Beyond T2 with three-electron density matrices: oxaziridine (CH₃NO) with C–O at 1.7 Å, (6e, 6o)

The model geometry is C1, with these bond lengths in Å: C–N 1.41; C–O 1.38; N–O 1.42; C–H1 1.09; C–H2 1.09; N–H3 1.02. Angles: H1–C–N 120°, H2–C–N 116°, H3–N–C 113°. Dihedrals: O–C–N–H3 98°, H1–C–N–O −106°, H2–C–N–O 107°. From there C–O is set to 1.7 Å, with the other exactly given coordinates fixed. H is the Coulomb Hamiltonian of 6 electrons in the 6 natural orbitals of a singlet CASSCF/cc-pVDZ solution, with 9 inner orbitals kept full. This finite model is defined by its integrals in double precision, and its lower bounds say nothing about the continuum.

Orbitals (main atomic weights):
1: σ(C–N, N–H3); N 2p 52%, H3 1s 23%
2: σ(C–N, N–H3); N 2p 55%, C 2p 22%
3: σ(C–O); O 2p 59%, C 2p 37%
4: σ*(C–O); C 2p 53%, O 2p 36%
5: σ*(C–N, N–H3); C 2p 25%, N 2p 21%, N 2s 18%
6: σ*(C–N, N–H3); H3 1s 41%, N 2p 36%

The determinant Φ with occupations |222000⟩ lies at −168.7750 hartree. E is H's lowest singlet eigenvalue, in millihartree (mEh) from there, and −E will be called the correlation energy. How much of the gap that the two-electron conditions leave do the four three-electron conditions close, and which of them matter?

Energy bounds are rounded outwards (lower ones down, upper ones up). The gaps and percentages that follow come from the printed numbers.

⟨H⟩ is linear in the one- and two-electron density matrices (the moments), so its minimum under conditions that every state obeys is a lower bound, here certified in interval arithmetic. The minimizing moments are called the optimum. With annihilators a, occupations n = a†a and their total N, ⟨B†B⟩ ≥ 0 for any linear combination B of monomials aa (D), a†a† (Q) or a†a (G). For aaa (T1) or a†aa (T2), the three-electron terms cancel in ⟨B†B + BB†⟩ ≥ 0. The moments are spin-invariant, and obey the sum rules ⟨X(N − 6)⟩ = ⟨XS_z⟩ = 0 for X = 1 or a†a.

Full CI (175 singlet functions) gives a state Ψ with the leading weights |222000⟩ 0.928, |220200⟩ 0.048, |112011⟩ 0.0050, |022020⟩ 0.0035, |202002⟩ 0.0031, |211110⟩ 0.0018. Ψ proves E ≤ −93.9529 and is numerically exact, so a lower bound's gap to that is its own slack. With two-electron moments alone:
conditions | E ≥ | gap | gap over −E | seconds
DQG | −97.54 | 3.5871 | 3.8% | 0.2
DQG+T1 | −94.742 | 0.7891 | 0.84% | 0.3
DQG+T1+T2 | −94.0521 | 0.0992 | 0.11% | 1.6

T1 and T2 each ask only that a sum of two squares be positive. With three-electron moments as further unknowns, each square can be held positive alone: ⟨B†B⟩ ≥ 0 for B of type aaa (D3) and a†a†a† (Q3), which add up to T1, and a†aa (E3) and a†a†a (F3), which add up to T2. The sum rules, now also with X = a†a†aa, tie the 20 electron triples to the 15 pairs. The unknowns grow from 372 to 3,067, and the new conditions are matrices of these sizes.
operators | size
D3, Q3, spin 1/2 | 70
D3, Q3, spin 3/2 | 20
E3, F3, spin 1/2 | 216
E3, F3, spin 3/2 | 90

Each line below adds some of them to DQG+T1+T2. An eigenvalue is the least value of a condition's mean square over B with coefficients of norm 1, and the last column has those below −10⁻⁵ of the conditions left out, at the optimum found. That optimum is uncertified. Its three-electron moments do not enter ⟨H⟩ and need not be unique, so one violated inequality can sometimes be mended at no cost, even where the whole condition cannot.
added | E ≥ | gap over −E | share of the DQG+T1+T2 gap closed | seconds | eigenvalues
D3 and Q3 | −94.0521 | 0.11% | 0% | 24 | E3 −0.00077, F3 −0.00073
E3 | −93.9568 | 0.0042% | 96% | 25 | Q3 −0.00009, F3 −0.00013
F3 | −93.9573 | 0.0047% | 96% | 27 | D3 −0.00017, E3 −0.00022
E3 and F3 | −93.9539 | 0.0011% | 99% | 31 | –
all four | −93.9538 | 0.00096% | 99.1% | 34 | –

With D3 and Q3, the optimum violates E3, for example on orbitals 1, 2 [σ(C–N, N–H3)], 3 [σ(C–O)] and 5, 6 [σ*(C–N, N–H3)]. Take B₁ = a†₅↓a₅↑a₂↑, B₂ = a†₃↓a₃↑a₂↑ and B₃ = a†₁↓a₆↑a₅↑.
rounded mean of | Ψ | optimum
B₁†B₁ = n₂↑n₅↑(1−n₅↓) = n₂↑n₅↑ − n₂↑n₅↑n₅↓ | 0.003020 | 0.003013
B₂†B₂ = n₂↑n₃↑(1−n₃↓) | 0.000724 | 0.000704
B₃†B₃ = (1−n₁↓)n₅↑n₆↑ | 0.000122 | 0.000082
B₁†B₂ = n₂↑a†₃↓a†₅↑a₅↓a₃↑ | 0.000214 | 0.000192
B₁†B₃ = n₅↑a†₁↓a†₂↑a₆↑a₅↓ | −0.000479 | −0.000452
B₂†B₃ = a†₂↑a†₃↑a₃↓a†₁↓a₆↑a₅↑ = −a†₁↓a†₂↑a†₃↑a₆↑a₅↑a₃↓ | −0.000003 | 0.000139
For B = B₁ − B₂ + 5B₃, the last column gives ⟨B†B⟩ = 0.003013 + 0.000704 + 25×0.000082 − 2×0.000192 − 10×0.000452 − 10×0.000139 = −0.000527, against 0.001606 in Ψ. T2 lets this pass, because the optimum's ⟨BB†⟩ is about 24, which makes up for it. Imposing this 3×3 block alone gains next to nothing.

The optima can be compared with Ψ. In this selection, n with no arrow counts both spins, and S is an orbital's spin.
rounded mean of | Ψ | all four | DQG+T1+T2 | DQG
n₁ | 1.979 | 1.979 | 1.979 | 1.977
n₂ | 1.978 | 1.978 | 1.978 | 1.976
n₃ | 1.897 | 1.897 | 1.896 | 1.893
n₄ | 0.103 | 0.103 | 0.103 | 0.107
n₅ | 0.023 | 0.023 | 0.023 | 0.024
n₆ | 0.020 | 0.020 | 0.021 | 0.023
a†₄↑a†₄↓a₃↓a₃↑ | −0.216 | −0.216 | −0.216 | −0.219
a†₅↑a†₅↓a₁↓a₁↑ | −0.061 | −0.061 | −0.061 | −0.071
a†₆↑a†₆↓a₂↓a₂↑ | −0.058 | −0.058 | −0.058 | −0.065
S₁·S₂ | −0.005 | −0.005 | −0.005 | −0.004
S₅·S₆ | −0.005 | −0.005 | −0.005 | −0.004

So −93.9538 ≤ E ≤ −93.9529. The three-electron conditions divide the gap by about 0.0992/0.0009 = 110, for 21 times the run time.